Particular solutions in a notched hexagon

The vertices are A(0, 0), B(4, 0), C(5, 3), D(1, 4), E(0, 3) and F(3, 2), anticlockwise. Enclose the lowest eigenvalues of the continuum −∇² with hard walls.

Bounds are rounded outwards (lower ones down, upper ones up), and the relative error ε is rounded up.

In polar coordinates about a corner, with θ = 0 on the next side and continuous across the polygon, write [ν] = J_ν(1.86r) sin νθ. If ν is a multiple of 180°/angle, this vanishes on both adjacent sides. The sum u of the terms below solves −∇²u = 1.86²u exactly, and is fitted to be small on the walls. Every fit starts from an accurate finite-element estimate of the level.

corner | angle | terms | r, θ at (3.4, 1.2) | value there
A | 33.69° | 0.34[5.343] | 3.606, 19.4° | 0.121
B | 108.43° | 0.85[1.660] + 0.25[3.320] | 1.342, 45.0° | 0.436
C | 85.60° | 1.31[2.103] + 1.82[4.206] | 2.408, 62.4° | −0.309
D | 120.96° | −0.12[1.488] + 0.76[2.976] − 2.29[4.464] | 3.688, 85.6° | −0.132
E | 63.43° | 1.06[2.838] | 3.847, −9.5° | 0.115
F | 307.87° | 1.56[0.585] + 0.12[1.169] − 0.01[1.754] + 0.75[2.339] + 0.15[2.923] − 0.58[3.508] − 1.03[4.093] | 0.8944, 82.9° | 0.769

side | u at its midpoint, corner by corner | proved bound on its size along the side
AB | −0.163 + 0.262 + 0.149 − 0.267 = −0.019 | 0.039
BC | 0.028 + 0.112 − 0.174 = −0.034 | 0.045
CD | −0.048 − 0.203 + 0.167 + 0.072 = −0.012 | 0.038
DE | 0.1207 + 0.2327 − 0.1528 − 0.2086 = −0.0080 | 0.016
EF | −0.063 − 0.259 + 0.261 + 0.074 = 0.013 | 0.022
FA | −0.148 − 0.344 + 0.871 − 0.415 = −0.036 | 0.046

On the disc of radius 0.85 about (3.4, 1.2), the angular mean of u is 1.000 J₀(1.86r), whose square integrates to 1.000²π×0.85²(J₀² + J₁²), with J₀ = 0.466 and J₁ = 0.568 at the rim. So ‖u‖ ≥ 1.10. Then ε = (wall maximum)√area/‖u‖ ≤ 0.046√11.5/1.10 ≤ 0.15, and Moler–Payne puts a level between 1.86²/(1 ± ε), in [3.00, 4.08]. It is λ₁, since finite elements prove λ₂ ≥ 4.94. Longer sums, with the wavenumber refitted, give:

terms | relative error ε | lower | upper | time
24 | 0.019 | 3.42 | 3.56 | 0.4 s
32 | 0.0050 | 3.471 | 3.507 | 0.5 s
40 | 0.0011 | 3.4849 | 3.4926 | 0.6 s
48 | 0.00023 | 3.4879 | 3.4896 | 0.7 s

With one corner left out and all 40 terms placed at the others, ε is useless without F (ν = 0.585), 0.019 without B (ν = 1.660), 0.0021 without D (ν = 1.488), 0.0018 without C (ν = 2.103), 0.00084 without A (ν = 5.343) and 0.00084 without E (ν = 2.838).

Higher levels are enclosed in the same way, and numbered by finite-element bounds on their neighbours.

level | the one before ≤ | the next ≥ | ε, 48 terms | enclosure
2 | 3.49 | 6.40 | 0.00016 | 5.0053 to 5.0070
3 | 5.01 | 7.96 | 0.00028 | 6.4885 to 6.4922
4 | 6.50 | 9.22 | 0.00054 | 8.0793 to 8.0881